Positive operators on two qubits: is AB + BA ≥ 0?

X, Y, Z are Pauli matrices, and a string is a product of them. Show that A and B are nonnegative, and decide whether AB + BA ≥ 0, as it would be for numbers.
  (a) A = 5 − 3X₁ + X₁Z₂ − 2Y₁Y₂; B = 8 + 2X₂ − 3X₁Z₂ − 4Y₁Y₂
  (b) A = 8 + 4X₁ + X₁Z₂ + 4Y₁Y₂; B = 6 − 4X₂ + X₁Z₂ + Y₁Y₂
  (c) A = 5 + 3X₁ + X₁Z₂ − 2Y₁Y₂; B = 8 + 2X₂ − 4X₁Z₂ + 3Y₁Y₂
  (d) A = 6 − 2X₁ + 2X₁Z₂ + 3Y₁Y₂; B = 6 − 4X₂ + 2X₁Z₂ + Y₁Y₂

Bounds are rounded outwards (lower ones down, upper ones up).

(a) A sum Σ aP of mutually anticommuting strings squares to Σ a², so it is at least −√(Σ a²). Splitting the terms into such groups,
  −3X₁ − 2Y₁Y₂ ≥ −√(9 + 4) = −√13
  X₁Z₂ ≥ −1
and A ≥ 4 − √13 ≥ 0.39. Likewise
  2X₂ − 4Y₁Y₂ ≥ −√(4 + 16) = −2√5
  −3X₁Z₂ ≥ −3
and B ≥ 5 − 2√5 ≥ 0.52. If A and B commuted, that would settle it. But AB − BA = 24iZ₁Y₂ + 4iX₁Y₂ + 8iY₁Z₂.

Anticommuting pairs drop out of the symmetric product: AB + BA = 90 − 12X₁X₂ + 18Z₂ − 48X₁ + 4Z₁X₂ − 14X₁Z₂ − 72Y₁Y₂ + 20X₂. The question is whether M = AB + BA = 90 + 2H is nonnegative, where H = −6X₁X₂ + 9Z₂ − 24X₁ + 2Z₁X₂ − 7X₁Z₂ − 36Y₁Y₂ + 10X₂.

Take the state (unnormalized, with Z = 1 on ↑):
  |↑↑⟩ + 3|↑↓⟩ + 3|↓↑⟩ on sites 1 and 2, with ⟨X₁⟩ = ⟨X₂⟩ = ⟨X₁Z₂⟩ = ⟨Z₁X₂⟩ = 6/19, ⟨Z₂⟩ = 1/19, ⟨X₁X₂⟩ = ⟨Y₁Y₂⟩ = 18/19
This gives ⟨H⟩ = −6·(18/19) + 9·(1/19) − 24·(6/19) + 2·(6/19) − 7·(6/19) − 36·(18/19) + 10·(6/19) = −861/19 ≤ −45.3157. Then ⟨M⟩ = 90 + 2·(−861/19) = −12/19 ≤ −0.6315, so the inequality is false. M's least eigenvalue (uncertified) is about −0.769.

(b) Grouping the terms,
  4X₁ + 4Y₁Y₂ ≥ −√(16 + 16) = −4√2
  X₁Z₂ ≥ −1
and A ≥ 7 − 4√2 ≥ 1.34. Likewise
  −4X₂ + X₁Z₂ ≥ −√(16 + 1) = −√17
  Y₁Y₂ ≥ −1
and B ≥ 5 − √17 ≥ 0.87. But AB − BA = 8iZ₁Y₂ − 8iX₁Y₂ + 32iY₁Z₂.

Now AB + BA = 106 − 32X₁X₂ + 8Z₂ + 48X₁ + 10Z₁X₂ + 28X₁Z₂ + 64Y₁Y₂ − 64X₂. The question is whether M = AB + BA = 106 + 2H is nonnegative, where H = −16X₁X₂ + 4Z₂ + 24X₁ + 5Z₁X₂ + 14X₁Z₂ + 32Y₁Y₂ − 32X₂.

Take the state:
  3|↑↑⟩ + 2|↑↓⟩ − 2|↓↑⟩ + |↓↓⟩ on sites 1 and 2, with ⟨X₁⟩ = −4/9, ⟨X₂⟩ = ⟨Z₂⟩ = 4/9, ⟨X₁X₂⟩ = −1/9, ⟨X₁Z₂⟩ = −8/9, ⟨Y₁Y₂⟩ = −7/9, ⟨Z₁X₂⟩ = 8/9
This gives ⟨H⟩ = −16·(−1/9) + 4·(4/9) + 24·(−4/9) + 5·(8/9) + 14·(−8/9) + 32·(−7/9) − 32·(4/9) = −488/9 ≤ −54.2222. Then ⟨M⟩ = 106 + 2·(−488/9) = −22/9 ≤ −2.4444, so the inequality is false. M's least eigenvalue is about −2.678.

(c) Grouping the terms,
  3X₁ − 2Y₁Y₂ ≥ −√(9 + 4) = −√13
  X₁Z₂ ≥ −1
and A ≥ 4 − √13 ≥ 0.39. Likewise
  2X₂ − 4X₁Z₂ ≥ −√(4 + 16) = −2√5
  3Y₁Y₂ ≥ −3
and B ≥ 5 − 2√5 ≥ 0.52. But AB − BA = 18iZ₁Y₂ + 4iX₁Y₂ + 8iY₁Z₂.

Now AB + BA = 60 + 12X₁X₂ − 24Z₂ + 48X₁ + 22Z₁X₂ − 24X₁Z₂ − 2Y₁Y₂ + 20X₂. The question is whether M = AB + BA = 60 + 2H is nonnegative, where H = 6X₁X₂ − 12Z₂ + 24X₁ + 11Z₁X₂ − 12X₁Z₂ − Y₁Y₂ + 10X₂.

Take the state:
  3|↑↑⟩ − 3|↑↓⟩ − |↓↑⟩ + 2|↓↓⟩ on sites 1 and 2, with ⟨X₁⟩ = −18/23, ⟨X₂⟩ = −22/23, ⟨Z₂⟩ = −3/23, ⟨X₁X₂⟩ = 18/23, ⟨X₁Z₂⟩ = 6/23, ⟨Y₁Y₂⟩ = −6/23, ⟨Z₁X₂⟩ = −14/23
This gives ⟨H⟩ = 6·(18/23) − 12·(−3/23) + 24·(−18/23) + 11·(−14/23) − 12·(6/23) + 6/23 + 10·(−22/23) = −728/23 ≤ −31.6521. Then ⟨M⟩ = 60 + 2·(−728/23) = −76/23 ≤ −3.3043, so the inequality is false. M's least eigenvalue is about −3.336.

(d) Grouping the terms,
  −2X₁ + 3Y₁Y₂ ≥ −√(4 + 9) = −√13
  2X₁Z₂ ≥ −2
and A ≥ 4 − √13 ≥ 0.39. Likewise
  −4X₂ + 2X₁Z₂ ≥ −√(16 + 4) = −2√5
  Y₁Y₂ ≥ −1
and B ≥ 5 − 2√5 ≥ 0.52. But AB − BA = −4iZ₁Y₂ − 16iX₁Y₂ + 24iY₁Z₂.

Now AB + BA = 86 + 16X₁X₂ − 8Z₂ − 24X₁ + 16Z₁X₂ + 48X₁Z₂ + 48Y₁Y₂ − 48X₂. The question is whether M = AB + BA = 86 + 8H is nonnegative, where H = 2X₁X₂ − Z₂ − 3X₁ + 2Z₁X₂ + 6X₁Z₂ + 6Y₁Y₂ − 6X₂.

Take the state:
  5|↑↑⟩ + 6|↑↓⟩ − 3|↓↑⟩ + 4|↓↓⟩ on sites 1 and 2, with ⟨X₁⟩ = 9/43, ⟨X₂⟩ = 18/43, ⟨Z₂⟩ = −9/43, ⟨X₁X₂⟩ = 2/43, ⟨X₁Z₂⟩ = −39/43, ⟨Y₁Y₂⟩ = −38/43, ⟨Z₁X₂⟩ = 42/43
This gives ⟨H⟩ = 2·(2/43) + 9/43 − 3·(9/43) + 2·(42/43) + 6·(−39/43) + 6·(−38/43) − 6·(18/43) = −500/43 ≤ −11.6279. Then ⟨M⟩ = 86 + 8·(−500/43) = −302/43 ≤ −7.0232, so the inequality is false. M's least eigenvalue is about −7.234.